Grand potential of free fermions on the bilayer trellis lattice with two types of bond at T = 1/2

The infinite bilayer trellis lattice has sites A, B, C and D in each cell (r₁,r₂). With a bare letter meaning cell 0, the bonds of type 1 are the translates of A–A(1,0), A–C, A–C(−1,0), A–C(0,−1), B–B(1,0), B–D, B–D(−1,0), B–D(0,−1), C–C(1,0) and D–D(1,0); those of type 2 are the translates of A–B and C–D. Spinless fermions hop with the one-particle matrix h, whose elements are −1 on type 1 and −2 on type 2, at zero chemical potential. With Boltzmann's constant 1, bound W = −T ln 2 − Ω, where Ω is the grand potential per site.

Bounds are rounded outwards (lower ones down, upper ones up), and the gaps between them come from the printed numbers.

Over h's eigenvalues ε, Ω = ⟨ε⟩/2 − T⟨ln 2cosh(ε/2T)⟩. So W is the mean of g(x) = (1/2) ln cosh(√x) over the spectrum of x = h². As a sum of T ln(1 + x/ν²) over Matsubara frequencies ν, g has derivatives of alternating sign. The largest absolute row sum of h is 7, so x ≤ 49.

Summing the squares in a row of hᵏ gives the diagonal of h²ᵏ.
h²: 2² + 5×1² = 9; h⁴: 9² + 5×4² + 6×2² + 8×1² = 193; h⁶: 38² + 2×24² + 3×23² + 6×12² + 9×6² + 2×4² + 14×3² + 3×2² + 6×1² = 5547; h⁸: 193² + 2×128² + 3×120² + 2×84² + 4×80² + 2×50² + 48² + 2×47² + 4×44² + 2×32² + 14×24² + 4×16² + 17×8² + 6×6² + 10×4² + 2×2² + 6×1² = 185009.

For k = 0, 1, …, the moments mₖ = ⟨xᵏ⟩ begin 1, 9, 193, 5547, 185009, 6775789, 264552019, 10802853511. The means of (49 − x)xᵏ begin 40, 248, 3910, 86794, 2289652, 67461642.

A Gauss, Radau or Lobatto rule replaces the spectrum by a few weighted nodes with the same moments up to order K, fixing none, one or both ends of x's range as nodes. The others are the roots of a polynomial that is orthogonal under the weight which vanishes at those ends. The rule integrates a Hermite interpolant of g, whose remainder has one sign, so rules with a node at 0 give lower bounds and the others upper bounds.
K = 1: Lobatto gives (40/49) g(0) + (9/49) g(49), so W ≥ 0.579.
   Gauss gives g(9), so W ≤ 1.155.
K = 2: Radau gives (112/193) g(0) + (81/193) g(193/9), so W ≥ 0.826.
   Radau gives (100/107) g(31/5) + (7/107) g(49) ≈ 0.8428 + 0.2063, so W ≤ 1.050.
K = 3: Lobatto gives 0.4953 g(0) + 0.4733 g(1955/124) + 0.03138 g(49) ≈ 0 + 0.7757 + 0.0990, so W ≥ 0.874.
   Gauss, from the roots of 56x² − 1905x + 6337, gives 0.8017 g(3.737) + 0.19827 g(30.281) ≈ 0.5054 + 0.4768, so W ≤ 0.983.
K = 4: Radau, from the roots of 6337x² − 297255x + 2468764, gives 0.4117 g(0) + 0.48344 g(10.785) + 0.10482 g(36.123) ≈ 0 + 0.6266 + 0.2787, so W ≥ 0.905.
   Radau, from the roots of 23724x² − 625520x + 1559203, gives 0.7235 g(2.787) + 0.2583 g(23.58) + 0.01824 g(49) ≈ 0.3658 + 0.5376 + 0.0575, so W ≤ 0.961.
K = 5: Lobatto, from the roots of x² − 36.632x + 227.57, gives 0.35226 g(0) + 0.47428 g(7.928) + 0.16060 g(28.704) + 0.012856 g(49) ≈ 0 + 0.5042 + 0.3746 + 0.0405, so W ≥ 0.919.
   Gauss, from the roots of 508255x³ − 31076689x² + 444143305x − 818779253, gives 0.65502 g(2.158) + 0.28904 g(18.39) + 0.055943 g(40.60) ≈ 0.271 + 0.520 + 0.159, so W ≤ 0.950.

Gaps are relative to the last row's midpoint, W ≈ 0.935, and some odd K are skipped.
K | W ≥ | W ≤ | gap/W
6 | 0.926 | 0.944 | 1.9%
7 | 0.9300 | 0.9395 | 1.0%
8 | 0.9322 | 0.9378 | 0.60%
10 | 0.9344 | 0.9363 | 0.20%
12 | 0.93507 | 0.93571 | 0.068%
14 | 0.93528 | 0.93552 | 0.026%
16 | 0.935359 | 0.935443 | 0.0090%
18 | 0.935386 | 0.935417 | 0.0033%
20 | 0.935395 | 0.935407 | 0.0013%
These rules and 20 exact moments took 0.2 s. The high-temperature series begins 9/4 − 193/24 + 1849/30 − 3145153/5040 ≈ −568.2, with growing terms. Over a range of T, K = 8 gives:
T | W ≥ | W ≤
2 | 0.474704 | 0.474705
1 | 0.72393 | 0.72411
1/2 | 0.9322 | 0.9378
1/4 | 1.059 | 1.085
1/8 | 1.124 | 1.170

Now reverse the hopping's sign on the A–A(1,0) and C–D bonds.
At A, h²: 2² + 5×1² = 9; h⁴: 9² + 8×1² = 89; h⁶: 18² + 3×11² + 2×10² + 14×2² + 20×1² = 963.
At B, h²: 2² + 5×1² = 9; h⁴: 9² + 6×2² + 8×1² = 113; h⁶: 18² + 2×16² + 3×15² + 6² + 8×4² + 14×3² + 11×2² + 6×1² = 1851.
At C, h²: 2² + 5×1² = 9; h⁴: 9² + 2×4² + 8×1² = 121; h⁶: 26² + 2×18² + 3×11² + 2×6² + 6×4² + 12×2² + 20×1² = 1923.
At D, h²: 2² + 5×1² = 9; h⁴: 9² + 2×4² + 6×2² + 8×1² = 145; h⁶: 26² + 2×24² + 3×15² + 3×6² + 2×4² + 14×3² + 9×2² + 6×1² = 2811.
The moments become 1, 9, 117, 1887, 36001, 779149, …, first differing at m₂. With the same K for both models, it takes K = 3 to prove that this lowers Ω, by W ≥ 1.029 against the old bound, W ≤ 0.983.